Is there a complete gap above band 4 of a tetragonal lattice with space group P4/n?

An atom in the infinite continuum has H = −∇² + V with

V = 5 sin x sin y cos z + [sin(2x + y) sin z + sin(x − 2y) sin z].

The coordinates are the phases bᵢ·r of the cell's reciprocal basis, so ∇² = ∂x² + ∂y² + 0.75∂z², with energies in units of ħ²b₁²/2m. Reciprocal vectors G = (h, j, l) have integer entries, and |G|² = h² + j² + 0.75l². Bound Δ = min E₅(k) − max E₄(k), over the whole Brillouin zone of the primitive cell.

Bounds are rounded outwards (lower ones down, upper ones up), and squared distances are rounded up. Percentages and bounds on Δ come from the printed numbers, unless marked “before rounding” or “by slope”.

Term by term V ≥ −(5×1 + 1×2) = −7, and subdividing the cell proves V ≥ v = −5.39. Treated as separate oscillators (uncertified), the wells give Δ ≈ 2.6.

well at (in units of π) | per primitive cell | V | curvatures κ | quanta √(2κ) | lowest level
(1/2, 1/2, 0.88) | 2 | −5.39 | 4.04, 6.50, 6.50 | 2.84, 3.61, 3.61 | −0.36
(1/2, 3/2, 0) | 2 | −5.00 | 3.75, 5.00, 5.00 | 2.74, 3.16, 3.16 | −0.47

Symmetry and time reversal leave 1/8 of the zone, a polyhedron with corners Γ = (0, 0, 0), Z = (0, 0, 1/2), M = (1/2, 1/2, 0), M′ = (1/2, −1/2, 0), A = (1/2, 1/2, 1/2) and A′ = (1/2, −1/2, 1/2), where |k|² ≤ 11/16. Plane waves up to a cutoff give upper bounds. On the rest H(k) ≥ d(G) = (|G| − |k|max)² − 5.39. If every d exceeds 0.6, subtracting Σ V|G⟩⟨G|V/(d − 0.6) over them (Schur) gives a lower matrix, whose levels below 0.6 are lower bounds at every k. Where a coarse search puts the edges, the two matrices give:

G² up to | waves | least d | E₄ at Z | E₅ at Γ
3 | 29 | (√4 − 0.829)² − 5.39 ≈ −4.0 | ≤ −0.36, no lower bound | ≤ 0.76, no lower bound
5.75 | 81 | (√6.75 − 0.829)² − 5.39 ≈ −2.3 | ≤ −0.89, no lower bound | ≤ 0.30, no lower bound
9.75 | 147 | (√10 − 0.829)² − 5.39 ≈ 0.1 | ≤ −0.99, no lower bound | ≤ 0.25, no lower bound
14.75 | 277 | (√15.75 − 0.829)² − 5.39 ≈ 4.5 | [−1.042, −1.026] | [0.2144, 0.2224]
20 | 455 | (√20.75 − 0.829)² − 5.39 ≈ 8.5 | [−1.0315, −1.0303] | [0.2193, 0.2204]

With 455 waves, the symmetry points and corners show that Δ ≤ 0.23 + 1.04 = 1.27:

k | levels for V = 0 | lower bands, roughly | E₄ | E₅
Γ | 0, 3/4 (×2), 1 (×4) | −1.3, −1.1, −1.1 | [−1.04, −1.03] | [0.21, 0.23]
Z | 3/16 (×2), 19/16 (×8) | −1.2, −1.2, −1.1 | [−1.04, −1.03] | [0.47, 0.48]
X = (1/2, 0, 0) | 1/4 (×2), 1 (×4) | −1.2, −1.2, −1.1 | [−1.07, −1.06] | [0.41, 0.42]
R = (1/2, 0, 1/2) | 7/16 (×4), 23/16 (×8) | −1.1, −1.1, −1.1 | [−1.11, −1.10] | [0.46, 0.47]
M | 1/2 (×4), 5/4 (×8) | −1.1, −1.1, −1.1 | [−1.10, −1.09] | [0.53, 0.54]
A | 11/16 (×8) | −1.1, −1.1, −1.1 | [−1.10, −1.09] | [0.40, 0.41]

In between, use that H(k) − |k|² is affine in k. Cut the domain into eight cells and freeze the four lowest states of each centre. Their top Ritz value is at least E₄ and convex in k, so the corners prove E₄ ≤ −0.78, as the worst cell keeps the better bound that the same test gave on a larger cell, from which it was cut:

corners (worst 6 cells) | top Ritz value there | bound kept from a larger cell
Γ, (1/2, 0, 1/4), A, (1/2, 0, 1/2) | −0.77, −1.04, −0.90, −1.03 | −0.78 on Γ, (1/2, 0, 1/4), A, A′
Γ, (1/2, 0, 1/4), M′, A′ | −0.78, −0.97, −0.96, −0.92 | –
Γ, M, A, (1/2, 0, 1/4) | −0.78, −0.96, −0.92, −0.97 | –
Γ, M, M′, (1/2, 0, 1/4) | −0.85, −0.79, −0.79, −1.02 | –
Γ, Z, (1/2, 0, 1/2), A′ | −0.82, −0.92, −0.98, −0.87 | –
Γ, Z, A, (1/2, 0, 1/2) | −0.82, −0.92, −0.87, −0.98 | –

For E₅, cut the domain afresh, and in each cell add to the lower matrix a large multiple of the projector on the centre's four lowest states. That has rank four, so the least eigenvalue μ is still at most E₅. For any point c, μ − |k − c|² is concave in k, so its least value at the corners bounds the whole cell. With rounded entries this gives E₅ ≥ −0.02:

corners (worst 6 cells) | μ there | c | squared distance to c | least difference
Γ, Z, (1/2, 0, 1/2), A′ | 0.09, 0.46, 0.41, 0.23 | (0.2, −0.2, 0.2) | 0.11, 0.15, 0.20, 0.25 | −0.02
Γ, (1/2, 0, 1/4), (1/2, 0, 1/2), A′ | 0.13, 0.42, 0.42, 0.25 | (0.21, −0.21, 0.21) | 0.13, 0.13, 0.20, 0.24 | 0.00
Γ, (1/2, 0, 1/4), A, (1/2, 0, 1/2) | 0.13, 0.42, 0.25, 0.41 | (0.21, 0.21, 0.21) | 0.13, 0.13, 0.24, 0.20 | 0.00
Γ, (1/2, 0, 1/4), M′, A′ | 0.18, 0.41, 0.46, 0.25 | (0.22, −0.22, 0.22) | 0.14, 0.13, 0.20, 0.22 | 0.03
Γ, M, A, (1/2, 0, 1/4) | 0.18, 0.46, 0.25, 0.41 | (0.22, 0.22, 0.22) | 0.14, 0.20, 0.22, 0.13 | 0.03
Γ, Z, (1/4, 1/4, 1/4), (1/2, 0, 1/2) | 0.12, 0.45, 0.34, 0.36 | (0.11, 0, 0.11) | 0.03, 0.13, 0.10, 0.27 | 0.09

Conversely, E₄ ≥ −1.0315 at Z and E₅ ≤ 0.2204 at Γ, so Δ ≤ 1.2519. The slack is the distance to that, as a share of its size. Now bisect the worst cell repeatedly, each half keeping its parent's bound if that is better. Here the corner values and distances aren't rounded. For comparison, the last column uses only that √(E + 5.39) has slope at most 1 in k, with at least as many cells.

cells | max E₄ ≤ | min E₅ ≥ | Δ ≥ | slack | time | Δ ≥, by slope
3 + 3 | −0.60 | −0.10 | 0.50 | 60% | 0.6 s | −4.59
8 + 8 | −0.78 | −0.02 | 0.76 | 39% | 2.0 s | −2.85
40 + 40 | −0.958 | 0.207 | 1.165 | 6.9% | 9.2 s | −1.11
200 + 200 | −1.019 | 0.219 | 1.238 | 1.1% | 49 s | −0.05
800 + 200 | −1.0294 | 0.2193 | 1.2487 | 0.26% | 74 s | 0.48

So 1.2487 ≤ Δ ≤ 1.2519, and the gap is complete. Before rounding, the cutoff's uncertainty in the two levels behind the upper bound makes up 71% of this interval. Discarding the cells whose bounds rule them out puts the minimum within 0.069 of Γ, up to symmetry. The oscillator estimate is about 2.1 times the gap.

The same proof at other depths gives:

V scaled by | max E₄ | min E₅ | Δ
0.25 | [0.79, 0.81] | [0.72, 0.73] | [−0.09, −0.06]
0.5 | [0.26, 0.28] | [0.61, 0.63] | [0.33, 0.37]
0.75 | [−0.35, −0.34] | [0.45, 0.46] | [0.79, 0.81]
1 | [−1.0315, −1.0294] | [0.2193, 0.2204] | [1.2487, 1.2519]

The gap opens between 0.25 and 0.5 times this depth.